H₆⁵⁺ as a pentagonal pyramid: a lower bound from the local energy of a combination of Slater functions

An electron moves around these fixed nuclei, with positions (x, y, z) in bohr:
  1: charge 1 at (0, 0, 1.83)
  2: charge 1 at (3.4, 0, −0.37)
  3: charge 1 at (1.05, 3.24, −0.37)
  4: charge 1 at (−2.75, 2, −0.37)
  5: charge 1 at (−2.75, −2, −0.37)
  6: charge 1 at (1.05, −3.24, −0.37)
E is the ground-state energy. In atomic units, without the constant repulsion between the nuclei, H = −∇²/2 + V, where V is the sum over the nuclei of −(charge)/(distance from the nucleus). Write Δ for ∇².
A variational calculation with many Gaussians gives E ≈ −1.8105 (computed). The task is to prove a lower bound without a basis set.

Terms that are alike share a coefficient, and are written as sums:
  Σ is over all the nuclei
  Σ_A is over nucleus 1
  Σ_B is over nuclei 2, 3, 4, 5 and 6
  Σ_K is over the pairs (2, 3), (2, 6), (3, 4), (4, 5) and (5, 6), 4.0 apart
  Σ_L is over the pairs (1, 2), (1, 3), (1, 4), (1, 5) and (1, 6), 4.0 apart
  Σ_T is over the triples (1, 2, 3), (1, 2, 6), (1, 3, 4), (1, 4, 5) and (1, 5, 6)
Inside a sum, a, b and d are the electron's distances from the first, second and third nucleus. So |∇a| = 1 and Δa = 2/a, and c = ∇a·∇b is the cosine of the angle between the directions to the two nuclei. Also r² = x² + y² + z².

For a positive function P, which may have cusps but no kink across a surface, the local energy of φ = P is
  W = Hφ/φ = V − ΔP/(2P).
For any state ψ, integration by parts gives ⟨ψ|H − W|ψ⟩ = ∫|∇ψ − ψ∇φ/φ|²/2 ≥ 0, so E ≥ inf W (Barta's inequality). If P is a linear combination of fixed functions, W ≥ a given bound is one linear constraint on the coefficients for each point, so the best bound comes from linear programs, and needs no integrals. Only a few constraints are active. Adding a multiple of f to P changes W at the rate ((V − W)f − Δf/2)/P. The sum of these rates, weighted by the active constraints' Lagrange multipliers, is the rate at which the best bound starts to change, so it gives the coefficient's sign. The exception is an f that outgrows P far away, as a negative coefficient would then make P negative. Limits are for ε → 0⁺. Where W diverges, the constraint is that its leading coefficient is not negative, and the rates are those of that coefficient. The rates use the printed coefficients. Multipliers and optimized values are only computed. The multipliers add up to 1, apart from those where W diverges, and negligible ones are left out. “Proved” means that P > 0 and W ≥ the bound were verified for all configurations by interval arithmetic on boxes, with 1/r as a coordinate far away, and with each pole bounded through its coefficient. Proved bounds are rounded down, and the gaps and their percentages come from the bounds and E as printed.

Far away, W tends to −k²/2 if P falls off as exp(−kr), so the bound can only approach E if k ≤ √(−2E) ≈ 1.90. Start with equal orbitals on all the nuclei, P = Σ(exp(−1.6a)). At a nucleus, W has a pole with coefficient 1.6/P minus the charge. For one nucleus of each kind:
  nucleus 1: P ≈ 1.008, coefficient 0.587
  nucleus 2: P ≈ 1.005, coefficient 0.592
No pole is negative, and E ≥ −2.6 is proved, which leaves a gap of 0.79 to the computed E. W is lowest at (0, 0, −0.6), 2.4 from nucleus 1, which is constraint (1).

Each new term comes from a scan of simple ones, with exponents and constants sized from the variational calculation. Every candidate in turn is added, with all the coefficients roughly optimized, and is set aside if that fails or makes them very large. One of the rest is picked by how close its bound comes to the computed E, with a penalty for a long formula. The other candidates shown are sampled afterwards, favouring those that gain, but leaving out any that beat it or nearly tie. Pairs of the candidates shown are tried too, though some may be skipped. A pair is kept only if it looks clearly better than those tried that include the term picked and have no tiny coefficient. These tries are reported only when they are adopted.

Round 1. About 80 candidates are tried for a term βf, including these:
  f = Σ_L((a + b) exp(−0.8a − 0.8b)), Δf = Σ_L((2/a − 1.6(a + b)/a + 2/b − 1.6(a + b)/b − 3.2(1 + c) + 1.28(1 + c)(a + b)) exp(−0.8a − 0.8b)). It outgrows P far away, so β ≥ 0.
  f = Σ_A(exp(−1.6a)), Δf = Σ_A((2.56 − 3.2/a) exp(−1.6a)).
  f = exp(−3√(5 + r²)), Δf = (9r²/(5 + r²) + 3r²/((5 + r²)√(5 + r²)) − 9/√(5 + r²)) exp(−3√(5 + r²)).
  f = exp(−1.6√(5 + r²)), Δf = (2.56r²/(5 + r²) + 1.6r²/((5 + r²)√(5 + r²)) − 4.8/√(5 + r²)) exp(−1.6√(5 + r²)).
  f = Σ_B(a³ exp(−1.6a)), Δf = Σ_B((12a − 12.8a² + 2.56a³) exp(−1.6a)). It outgrows P far away, so β ≥ 0.
With all the coefficients optimized again:
  f | rate at (1) | best β | bound
  Σ_L((a + b) exp(−0.8a − 0.8b)) | 5.0 | 1.5 | −1.97
  Σ_A(exp(−1.6a)) | 0.047 | 2.4 | −2.57
  exp(−3√(5 + r²)) | 0.053 | 35 | −2.53
  exp(−1.6√(5 + r²)) | 0.97 | 35 | −2.22
  Σ_B(a³ exp(−1.6a)) | 16 | 0.19 | −2.24
Keep Σ_L((a + b) exp(−0.8a − 0.8b)), so that P = Σ(exp(−1.6a)) + β Σ_L((a + b) exp(−0.8a − 0.8b)).
With β = 1.5, E ≥ −1.971 is proved, which leaves a gap of 0.16.
At the optimum, the active constraints are:
  (1) (−0.9, 2.6, −1), 2.0 from nucleus 4: multiplier 0.8
  (2) (0, 0, 1.5), 0.33 from nucleus 1: multiplier 0.2

Round 2. About 80 candidates are tried for a term γf, including these:
  f = Σ_K(exp(−0.8a − 1.6b) + exp(−1.6a − 0.8b)), Δf = Σ_K((−1.6/a − 3.2/b + 3.2 + 2.56c) exp(−0.8a − 1.6b) + (−3.2/a − 1.6/b + 3.2 + 2.56c) exp(−1.6a − 0.8b)).
  f = Σ_K(exp(−0.8a − 0.8b)/(a + b)), Δf = Σ_K((−1.6/(a(a + b)) − 1.6/(b(a + b)) + 1.28(1 + c)/(a + b) − 2/(a(a + b)²) − 2/(b(a + b)²) + 3.2(1 + c)/(a + b)² + 4(1 + c)/(a + b)³) exp(−0.8a − 0.8b)).
  f = Σ_B(exp(−1.6a)/(5 + a)), Δf = Σ_B((−3.2/(a(5 + a)) + 2.56/(5 + a) − 2/(a(5 + a)²) + 3.2/(5 + a)² + 2/(5 + a)³) exp(−1.6a)).
  f = Σ_A(exp(−1.6a)).
  f = Σ_T((a + b + d) exp(−0.54a − 0.54b − 0.54d)).
  f = Σ_B(a³ exp(−1.6a)). It outgrows P far away, so γ ≥ 0.
  f = Σ_A(a³ exp(−1.6a)), Δf = Σ_A((12a − 12.8a² + 2.56a³) exp(−1.6a)). It outgrows P far away, so γ ≥ 0.
With all the coefficients optimized again:
  f | rates at (1), (2) | weighted sum | best γ | bound
  Σ_K(exp(−0.8a − 1.6b) + exp(−1.6a − 0.8b)) | 0.035, −0.0021 | 0.028 | 0.84 | −1.955
  Σ_K(exp(−0.8a − 0.8b)/(a + b)) | 0.031, −0.0024 | 0.024 | 1.6 | −1.949
  Σ_B(exp(−1.6a)/(5 + a)) | −0.020, −0.0023 | −0.016 | −3.0 | −1.917
  Σ_A(exp(−1.6a)) | −0.0050, 0.43 | 0.082 | 1.2 | −1.923
  Σ_T((a + b + d) exp(−0.54a − 0.54b − 0.54d)) | 0.22, −0.31 | 0.11 | 0.27 | −1.947
  Σ_B(a³ exp(−1.6a)) | 1.6, −0.83 | 1.1 | 0.024 | −1.954
  Σ_A(a³ exp(−1.6a)) | 0.072, −0.49 | −0.040 | no gain (meaning under about 1% of what is left to gain)
Keep Σ_B(exp(−1.6a)/(5 + a)), so that P = Σ(exp(−1.6a)) + β Σ_L((a + b) exp(−0.8a − 0.8b)) + γ Σ_B(exp(−1.6a)/(5 + a)).
With γ = −3 and β = 1.1, E ≥ −1.92 is proved, which leaves a gap of 0.11.
At the optimum, the active constraints are:
  (1) (0, 0, 1.14), 0.69 from nucleus 1: multiplier 0.55
  (2) (−0.8, 2.4, −1.1), 2.1 from nucleus 4: multiplier 0.45
  (3) (ε − 2.75, 2, −0.37), on nucleus 4: the coefficient of 1/ε in W, multiplier 0.059

Round 3. So far k = 1.6. Try other values in P = Σ(exp(−ka)) + β Σ_L((a + b) exp(−0.5ka − 0.5kb)) + γ Σ_B(exp(−ka)/(5 + a)), optimizing the coefficients for each:
  k = 1.3: −1.981
  k = 1.5: −1.937
  k = 1.6: −1.917
  k = 1.7: −1.952
  k = 1.9: set aside (meaning that the optimization failed, or made a coefficient far larger)
So k stays at 1.6.

So far, P = Σ(exp(−1.6a)) + 1.1 Σ_L((a + b) exp(−0.8a − 0.8b)) − 3 Σ_B(exp(−1.6a)/(5 + a))
gives E ≥ −1.92. The gap is 6.0% of the binding energy, −E.

The search went further. Those steps are left out, as each gained little or was not proved, but they did lead to a better bound. The best one proved is E ≥ −1.898, which leaves a gap of 0.088, and comes from
  P = Σ(exp(−1.6a)) + 1.9 Σ_L((a + b) exp(−0.8a − 0.8b)) − Σ_B(exp(−1.6a)/(5 + a)) + 0.8 Σ_L(exp(−1.6a)/(2 + b)) − 0.04 Σ_K(b exp(−1.6a) + a exp(−1.6b)).